LiHe⁴⁺ at a bond length of 0.4 in a trap: a lower bound from the local energy, built term by term

An electron moves around two fixed nuclei on the z axis: A, of charge 3, at z = −0.2, and B, of charge 2, at z = 0.2. Its distances are a from A, b from B and r from the origin. A harmonic trap of frequency 2.5 is centred on the origin. E is the ground-state energy. In atomic units, without the constant Coulomb energy between A and B,
  H = −∇²/2 + V, with V = −3/a − 2/b + 25r²/8.
A large variational calculation gives E ≈ −8.60161 (computed). The task is to prove a lower bound without a basis set.

Use the prolate spheroidal coordinates λ = 5(a + b)/2 and μ = 5(a − b)/2, and let p = λ² − μ², so that λ ≥ 1, −1 ≤ μ ≤ 1 and V = (−1 + λ² + μ²)/8 − 25λ/p + 5μ/p. The lowest state is unique and has no nodes, so it is a function of λ and μ. With Δ = ∇²,
  |∇λ|² = 25(λ² − 1)/p, |∇μ|² = 25(1 − μ²)/p, ∇λ·∇μ = 0, Δλ = 50λ/p, Δμ = −50μ/p.

The local energy of φ = exp(−S) is
  W = Hφ/φ = V + ΔS/2 − |∇S|²/2.
For any state ψ of this form, integration by parts gives ⟨ψ|H − W|ψ⟩ = ∫|∇ψ − ψ∇φ/φ|²/2 ≥ 0, so E ≥ inf W (Barta's inequality). Here S must be finite inside the region. It may have cusps, but no kink across a surface, which would add a delta function to W. W is concave in the coefficients of S, so optimizing them is a convex problem with one constraint for each configuration, and only a few constraints are active. Adding a multiple of f to S changes W at the rate Δf/2 − ∇S·∇f. It can raise the best bound by at most its coefficient times the sum of these rates, weighted by the active constraints' Lagrange multipliers. Limits are for ε → 0⁺. Where W diverges, the constraint is that its leading coefficient is not negative, and the rates are those of that coefficient. The rates use the printed coefficients. Multipliers and optimized values are only computed. The multipliers add up to 1, apart from those where W diverges, and negligible ones are left out. “Proved” means that W ≥ the bound, with its denominators cleared, was verified rigorously for all configurations by Bernstein subdivision. Proved bounds are rounded down, and the gaps and their percentages come from the bounds and E as printed.

Start with S = αλ + βμ, for which
  W = −25α²(λ² − 1)/(2p) − 25β²(1 − μ²)/(2p) + (−1 + λ² + μ²)/8 + 25(α − 1)λ/p + 5(1 − 5β)μ/p.
With β = 0.2 and α = 1.01, E ≥ −12.2 is proved, which leaves a gap of 3.6 to the computed E.
At the optimum, the active constraints are:
  (1) λ = 1.61, μ = 1 (on the axis, 0.12 from B): multiplier 0.5
  (2) λ = 1.61, μ = −1 (on the axis, 0.12 from A): multiplier 0.5
Constraint (1) lies on μ = 1, where
  W = −25α²/2 + λ²/8 + 5(1 − 5β)/(λ² − 1) + 25(α − 1)λ/(λ² − 1).

Each new term comes from a scan of simple ones, with constants sized from the variational wave function. Every candidate in turn is added, with all the coefficients roughly optimized, and one is picked by how much of the gap it closes, with a penalty for a long Δf. The other candidates shown are sampled afterwards, favouring those that gain, but leaving out any that beat it or nearly tie. Pairs of the candidates shown are tried too, though some may be skipped. A pair is kept only if it looks clearly better than those tried that include the term picked and have no tiny coefficient. The search also tries dropping a term that it added earlier, or changing any constant in it. These tries are reported only when they are adopted.

Round 1. About 60 candidates are tried for a term γf, including these:
  f = μ³/λ, Δf = 50(3μ/λ − μ³/λ³ − 6μ³/λ)/p.
  f = μ², Δf = 50(1 − 3μ²)/p.
  f = 1/(0.5 + λ + μ), Δf = −200/((1 + 2λ + 2μ)³(λ + μ)).
  f = ln(4 + μ), Δf = (25(μ² − 1)/(4 + μ)² − 50μ/(4 + μ))/p.
  f = ln(5 + λ²μ²), Δf = −50(λ²μ² − 5)/(5 + λ²μ²)².
With all the coefficients optimized again:
  f | rates at (1), (2) | weighted sum | best γ | bound
  μ³/λ | −23, 23 | 0 | no gain (meaning under about 1% of what is left to gain)
  μ² | −31, −31 | −31 | −0.12 | −9.2
  1/(0.5 + λ + μ) | 2.5, 5.5 | 4 | no gain
  ln(4 + μ) | −3.1, 5.2 | 1.1 | 3.7 | −9.5
  ln(5 + λ²μ²) | −9.7, −9.7 | −9.7 | −0.14 | −11.0
Keep μ², so that S = αλ + βμ + γμ².
With γ = −0.12, β = 0.22 and α = 0.83, E ≥ −9.24 is proved, which leaves a gap of 0.64.
At the optimum, the active constraints are:
  (1) λ = 1.77, μ = −0.5 (0.25 from A): multiplier 0.84
  (2) λ = 1.77, μ = 1 (on the axis, 0.15 from B): multiplier 0.16

Round 2. About 60 candidates are tried for a term δf, including these:
  f = 1/λ², Δf = 50(1/λ² − 3/λ⁴)/p.
  f = ln(2 − μ), Δf = (50μ/(2 − μ) − 25(1 − μ²)/(2 − μ)²)/p.
  f = μ/λ, Δf = −50(μ/λ³ + μ/λ)/p.
  f = λ², Δf = 50(3λ² − 1)/p.
  f = ln(λ² + μ²), Δf = 50(2 + λ² + μ²)/(λ² + μ²)².
With all the coefficients optimized again:
  f | rates at (1), (2) | weighted sum | best δ | bound
  1/λ² | 5.7, 7.6 | 6.0 | 0.028 | −9.08
  ln(2 − μ) | −1.4, 12 | 0.74 | 0.19 | −9.16
  μ/λ | −0.47, −2.1 | −0.73 | −0.049 | −9.20
  λ² | 18, 25 | 19 | 0.025 | −8.74
  ln(λ² + μ²) | −3.7, −8.8 | −4.5 | −0.034 | −9.08
Keep λ², so that S = αλ + βμ + γμ² + δλ².
With δ = 0.0254, γ = −0.11, β = 0.216 and α = 0.752, E ≥ −8.738 is proved, which leaves a gap of 0.14.
At the optimum, the active constraints are:
  (1) λ = 1.5, μ = −0.5 (0.20 from A): multiplier 0.6
  (2) λ = 3.6, μ = −0.5 (0.62 from A): multiplier 0.3
  (3) λ = 1.5, μ = 1 (on the axis, 0.10 from B): multiplier 0.1

Round 3. About 60 candidates are tried for a term ηf, including these:
  f = ln(20 + λ² − μ²), Δf = (100(λ² − μ² − λ⁴ + μ⁴)/(20 + λ² − μ²)² − 50(2 − 3λ² − 3μ²)/(20 + λ² − μ²))/p.
  f = ln(5 + λ² − μ²), Δf = (100(λ² − μ² − λ⁴ + μ⁴)/(5 + λ² − μ²)² − 50(2 − 3λ² − 3μ²)/(5 + λ² − μ²))/p.
  f = ln(λ), Δf = 25(1/λ² + 1)/p.
  f = μ³, Δf = 150(μ − 2μ³)/p.
  f = ln(0.5 + λ + μ), Δf = (50(λ − μ)/(0.5 + λ + μ) + 25(μ² − λ²)/(0.5 + λ + μ)²)/p.
  f = μ²/λ, Δf = 50(1/λ − μ²/λ³ − 3μ²/λ)/p.
With all the coefficients optimized again:
  f | rates at (1), (2), (3) | weighted sum | best η | bound
  ln(20 + λ² − μ²) | 1.1, −3.2, 4.1 | 0.11 | no gain
  ln(5 + λ² − μ²) | 2.3, −6.7, 12 | 0.57 | 0.013 | −8.734
  ln(λ) | 0.40, −5.0, 0.64 | −1.2 | −0.020 | −8.721
  μ³ | −12, −1.8, −60 | −14 | −0.0088 | −8.639
  ln(0.5 + λ + μ) | 0.45, −5.0, −5.0 | −1.7 | −0.012 | −8.728
  μ²/λ | 4.6, 0.68, −23 | 0.66 | no gain
Keep μ³, so that S = αλ + βμ + γμ² + δλ² + ημ³.
With η = −0.009, δ = 0.026, γ = −0.109, β = 0.2218 and α = 0.7435, E ≥ −8.64 is proved, which leaves a gap of 0.038.
At the optimum, the active constraints are:
  (1) λ = 1.52, μ = −0.67 (0.17 from A): multiplier 0.41
  (2) λ = 1.51, μ = 0.53 (0.20 from B): multiplier 0.31
  (3) λ = 3.73, μ = 0.53 (0.64 from B): multiplier 0.28

Round 4. About 55 candidates are tried for a term ζf, including these:
  f = μ²/λ², Δf = 50(1/λ² − 3μ²/λ⁴ − 2μ²/λ²)/p.
  f = ln(5 + λ²), Δf = (50(3λ² − 1)/(5 + λ²) + 100(λ² − λ⁴)/(5 + λ²)²)/p.
  f = ln(1.3 + μ), Δf = (25(μ² − 1)/(1.3 + μ)² − 50μ/(1.3 + μ))/p.
  f = λμ³, Δf = 50λ(3μ − 5μ³)/p.
  f = 1/(0.5 + λ + μ).
  f = ln(3 − μ²), Δf = (50(3μ² − 1)/(3 − μ²) + 100(μ⁴ − μ²)/(3 − μ²)²)/p.
  f = 1/λ².
With all the coefficients optimized again:
  f | rates at (1), (2), (3) | weighted sum | best ζ | bound
  μ²/λ² | 2.4, 2.1, 0.28 | 1.7 | 0.0028 | −8.634
  ln(5 + λ²) | 3.4, 3.2, −6.6 | 0.54 | 0.043 | −8.625
  ln(1.3 + μ) | 0.78, −5.4, −0.80 | −1.6 | −0.0019 | −8.637
  λμ³ | −11.4, 12.9, 2.07 | −0.095 | no gain
  1/(0.5 + λ + μ) | 3.4, 1.8, 0.96 | 2.2 | 0.0012 | −8.636
  ln(3 − μ²) | −0.58, −1.1, −0.16 | −0.62 | −0.013 | −8.633
  1/λ² | 6.5, 5.9, 0.96 | 4.8 | 0.0041 | −8.621
Keep 1/λ², so that S = αλ + βμ + γμ² + δλ² + ημ³ + ζ/λ².
With ζ = 0.004, η = −0.009, δ = 0.0252, γ = −0.1085, β = 0.2217 and α = 0.74703, E ≥ −8.6214 is proved, which leaves a gap of 0.020.
At the optimum, the active constraints are:
  (1) λ = 3.32, μ = 0.53 (0.56 from B): multiplier 0.3392
  (2) λ = 1.58, μ = 0.53 (0.21 from B): multiplier 0.32
  (3) λ = 1.58, μ = −0.66 (0.18 from A): multiplier 0.29
  (4) λ = 1, μ = −0.67 (between A and B, 0.066 from A): multiplier 0.05
  (5) λ = 3.3, μ = −0.7 (0.52 from A): multiplier 0.0008
Constraint (4) lies on λ = 1, where
  W = 25γ + 75ημ + μ²/8 + 25(α + 2δ − 2ζ − 1)/(1 − μ²) + 5(1 − 5β)μ/(1 − μ²) − 50γμ²/(1 − μ²) − 75ημ³/(1 − μ²) − 25(β + 2γμ + 3ημ²)²/2.

Round 5. About 50 candidates are tried for a term κf, including these:
  f = ln(1.3 + μ).
  f = μ²/(1 + μ²), Δf = (50(1 − 3μ²)/(1 + μ²) + 50(7μ⁴ − 5μ²)/(1 + μ²)² + 200(μ⁴ − μ⁶)/(1 + μ²)³)/p.
  f = ln(1 + μ²), Δf = (50(1 − 3μ²)/(1 + μ²) + 100(μ⁴ − μ²)/(1 + μ²)²)/p.
  f = 1/(2 + λ + μ), Δf = −100/((2 + λ + μ)³(λ + μ)).
With all the coefficients optimized again:
  f | rates at (1), (2), (3), (4), (5) | weighted sum | best κ | bound
  ln(1.3 + μ) | −1.0, −4.9, 0.37, 2.7, 0.37 | −1.7 | −0.0018 | −8.6189
  μ²/(1 + μ²) | −0.78, −3.8, −4.3, −17, −0.96 | −3.6 | −0.0024 | −8.6143
  ln(1 + μ²) | −0.42, −2.1, −3.3, −13, −0.88 | −2.4 | −0.0038 | −8.6133
  1/(2 + λ + μ) | 0.56, 0.53, −0.14, −10, 0.85 | −0.18 | no gain
Keep ln(1 + μ²), so that S = αλ + βμ + γμ² + δλ² + ημ³ + ζ/λ² + κ ln(1 + μ²).
With κ = −0.004, ζ = 0.004, η = −0.008, δ = 0.02525, γ = −0.10448, β = 0.22256 and α = 0.74635, E ≥ −8.6137 is proved, which leaves a gap of 0.012.

So far, S = 0.74635λ + 0.22256μ − 0.10448μ² + 0.02525λ² − 0.008μ³ + 0.004/λ² − 0.004 ln(1 + μ²)
gives E ≥ −8.6137. The gap is 0.34% of the first one. Optimized, all the terms give −8.6133, and leaving out one that was added earlier would give:
  without μ²: −9.14
  without λ²: −8.98
  without μ³: −8.702
  without 1/λ²: −8.631

The search went further. Those steps are left out, as each gained little or was not proved, but they did lead to a better bound. The best one proved is E ≥ −8.6122, which leaves a gap of 0.011, and comes from
  S = 0.74623λ + 0.2206μ − 0.10653μ² + 0.02526λ² − 0.0087μ³ + 0.004/λ² − 0.0027 ln(1 + μ²) − 0.003 ln(1.3 − μ).